The first gap of a non-separable two-dimensional optical lattice, without searching the zone

An atom in the infinite continuum has H = −(∂x² + 0.75∂y²) + V, of period 2π in each coordinate, with

V = −C₁ − 0.8 C₂ − C₃
C₁ = cos x
C₂ = cos y
C₃ = cos x cos y

All quantities are dimensionless, and Eₙ(k) is the nth Bloch level. Bound Δ = min E₂(k) − max E₁(k).

Bounds are rounded outwards (lower ones down, upper ones up). Percentages and bounds on Δ come from the printed numbers.

First compare with separable potentials. For factors in [−1, 1], a product falls short of 1 by at most the sum of their shortfalls, and is at most the mean of their squares. Both bounds are exact at the origin:

−1 + cos x + cos y ≤ C₃ ≤ 1/2 + (1/4) cos 2x + (1/4) cos 2y
V ≥ V₋ = −0.5 − cos x − 0.25 cos 2x − 0.8 cos y − 0.25 cos 2y
V ≤ V₊ = 1 − 2 cos x − 1.8 cos y

Their bands are sums of one-dimensional bands, whose edges are periodic or antiperiodic levels. Leaving out the constants:

axis | V₋: band 1 starts above | V₋: band 2 starts above | V₊: band 1 ends below
x | −0.432 | 0.651 | −1.064
y | −0.374 | 0.511 | −1.027

So E₁ ≤ 1 − 1.064 − 1.027 = −1.091 and, exciting along y, E₂ ≥ −0.5 − 0.432 + 0.511 = −0.421. That proves Δ ≥ 0.67.

Next put walls at x, y = ±π. Every Bloch state is allowed by free (Neumann) walls, and every state within hard (Dirichlet) walls obeys any Bloch condition. So at all k, E₂ is at least the second free level N₂, and E₁ at most the first hard level D₁. The box's states separate by parity. Term by term, V ≥ v = −(1×1 + 0.8×1 + 1×1) = −2.8.

The factor cosⁿ(x/2) vanishes on the walls, and has ⟨−∂x²⟩ = n²/(8n − 4) and ⟨cos hx⟩ = n!²/[(n − h)!(n + h)!]. The product with n = 3 and 3 has kinetic energy 9/20 + 27/80, and ⟨C₁⟩ = 3/4, ⟨C₂⟩ = 3/4 and ⟨C₃⟩ = 9/16. So D₁ ≤ −1.125, which with the bound from V₋ gives Δ ≥ 0.704.

N₂ is the least of the second all-even free level and the other parities' lowest ones.

In large bases of sines and cosines, Ritz's method and a Schur complement, with V ≥ −2.8 on the omitted functions, give:

walls | first function | its energy | lowest level | second level
free | 1 | 0 | [−1.168, −1.167] | [0.756, 0.757]
free | sin(y/2) | 0.5875 | [0.04913, 0.04914] | –
free | sin(x/2) | 0.75 | [0.288, 0.289] | –
free | sin(x/2) sin(y/2) | 1.0875 | [0.970, 0.971] | –
hard | cos(x/2) cos(y/2) | −0.7125 | [−1.15414, −1.15413] | –

So N₂ ≥ 0.04913, from the sin(y/2) level, D₁ ≤ −1.15413, and Δ ≥ 1.20326. Conversely, E₂ ≤ 0.04914 at k = (0, 1/2) and E₁ ≥ −1.15414 at (1/2, 1/2), so Δ ≤ 1.20328. Reflected in the walls, a box's states are Bloch states, and here the walls lose nothing within the precision. Smaller bases, with at least one function for each level, fall short of that upper bound on Δ as follows.

kinetic energy up to | free functions | N₂ ≥ | D₁ ≤ | Δ ≥ | relative shortfall | time
1 | 7 | −1.68 | −0.71 | −0.97 | 181% | 9 ms
2.5 | 13 | −0.73 | −1.09 | 0.36 | 70% | 15 ms
5 | 24 | 0.020 | −1.143 | 1.163 | 3.3% | 12 ms
10 | 44 | 0.04895 | −1.15390 | 1.20285 | 0.036% | 8 ms
20 | 82 | 0.04913 | −1.15413 | 1.20326 | 0.0017% | 10 ms

Moving one pair of walls to 0 and 2π gives N₂ ≥ −1.159 and D₁ ≤ 0.315 for x; N₂ ≥ −1.163 and D₁ ≤ 0.081 for y. Each of these fails to separate the bands.